Effective mass along ∇z from the ground state's density, in a hexagonal lattice with space group P3̄1m

In the infinite continuum, H = −∇² + (∇²√ρ)/√ρ has ground state √ρ, where

ρ = 1 + 0.25 C₁ − 0.15 C₂
C₁ = cos x + cos y + cos(x − y)
C₂ = cos(2x − y + z) + cos(x − 2y − z) + cos(x + y − z)

The coordinates are the phases of the reciprocal basis vectors, in which ∇² = ∂x² + ∂x∂y + ∂y² + 0.5∂z². For small k along ∇z the lowest band is φ|k|². Bound φ = m/m*, which is also a mean-field condensate's superfluid fraction at this density.

Bounds are rounded outwards (lower ones down, upper ones up). Percentages come from the printed numbers.

For periodic u, the state √ρ exp(iκ(z + u)) has energy κ²J, where J = ⟨ρ|∇(z + u)|²⟩ is a mean over the cell. The best u is exact to order κ², so φ = min J/0.5. Subdivision and a term-by-term estimate prove 0.17 ≤ ρ ≤ 2.2, so φ ≥ 0.17. By Cauchy–Schwarz, any conserved current also gives a lower bound. A uniform one gives φ ≥ 1/⟨1/ρ⟩ ≥ 0.86, and straight streamlines (Leggett) the mean of each line's harmonic mean, φ ≥ 0.96. At fixed z, ρ averages to 1, so no u(z) improves on φ ≤ 1.

Any u has a residual r = ∇·ρ∇(z + u), and correcting it would lower J by exactly ⟨r (−∇·ρ∇)⁻¹ r⟩. Replacing ρ there by its extremes puts the minimum between J − R/0.17 and J − R/2.2, where R = ⟨r (−∇²)⁻¹ r⟩. These six waves are needed, with −∇²f = tf:

wave | t | mean square
f₁ = sin(2x − y + z) − sin(x − 2y − z) − sin(x + y − z) | 3.5 | 3/2
f₂ = [cos x + cos y + cos(x − y)] sin z | 1.5 | 3/4
f₃ = [cos 2x + cos 2y + cos(2x − 2y)] sin z | 4.5 | 3/4
f₄ = sin(2x − y − 2z) − sin(x − 2y + 2z) − sin(x + y + 2z) | 5 | 3/2
f₅ = sin(3x − 2y + z) + sin(3x − y + z) − sin(2x − 3y − z) − sin(2x + y − z) − sin(x − 3y − z) − sin(x + 2y − z) | 7.5 | 3
f₆ = sin(4x − 2y + 2z) − sin(2x − 4y − 2z) − sin(2x + 2y − 2z) | 14 | 3/2

∇z·∇C₁ = 0 and ∇z·∇C₂ = −0.5 f₁. So u = 0 has r = 0.075 f₁ and R = 0.075²×(3/2)/3.5 ≈ 0.002411, giving 0.9716 ≤ φ ≤ 0.9979. Next vary u in f₁.

−∇·(C₁∇f₁) = 2 f₂ + (7/2) f₃ + (5/2) f₅
−∇·(C₂∇f₁) = −(5/2) f₄ + (7/2) f₆

With coefficient c₁, J = 0.5 − 0.225 c₁ + 5.25 c₁². Near its minimum, u = 0.021 f₁ has J ≈ 0.49759 and
r = 0.0015 f₁ − 0.0105 f₂ − 0.018375 f₃ − 0.007875 f₄ − 0.013125 f₅ + 0.011025 f₆.
Then R ≈ 0.000213 (its largest parts being 32% from f₅, 26% from f₃ and 26% from f₂), so 0.9926 ≤ φ ≤ 0.9950. The best u has the symmetry of ∇z·∇ρ, and all such waves up to a cutoff give:

symmetrized waves in u | J/0.5 ≤ | φ ≥ | φ ≤ | width/(1 − φ) | time
7 with t ≤ 3.5 | 0.9951 | 0.9931 | 0.9950 | 36% | 1 ms
18 with t ≤ 7.5 | 0.99480 | 0.99449 | 0.99478 | 5.5% | 1 ms
41 with t ≤ 14 | 0.994741 | 0.994690 | 0.994737 | 0.89% | 5 ms
92 with t ≤ 25.5 | 0.9947313 | 0.9947259 | 0.9947309 | 0.095% | 3 ms
206 with t ≤ 45 | 0.99473007 | 0.99472982 | 0.99473005 | 0.0044% | 13 ms
460 with t ≤ 79.5 | 0.99473001 | 0.99472999 | 0.99473000 | 0.00019% | 41 ms

So 1.00529792 ≤ m*/m ≤ 1.00529794. Second order in ρ − 1 gives 1 − 0.002411/0.5, which is provably too high, by about 8.5% of 1 − φ. Along ∇x, φ lies in [0.93612, 0.93615], so that direction is heavier.

Changing the modulation gives:

ρ | second order | certified φ
1 + 0.125 C₁ − 0.075 C₂ | 0.99879 | [0.99876, 0.99877]
1 − 0.15 C₂ | 0.99518 | [0.99510, 0.99511]
1 + 0.25 C₁ | 1 | 1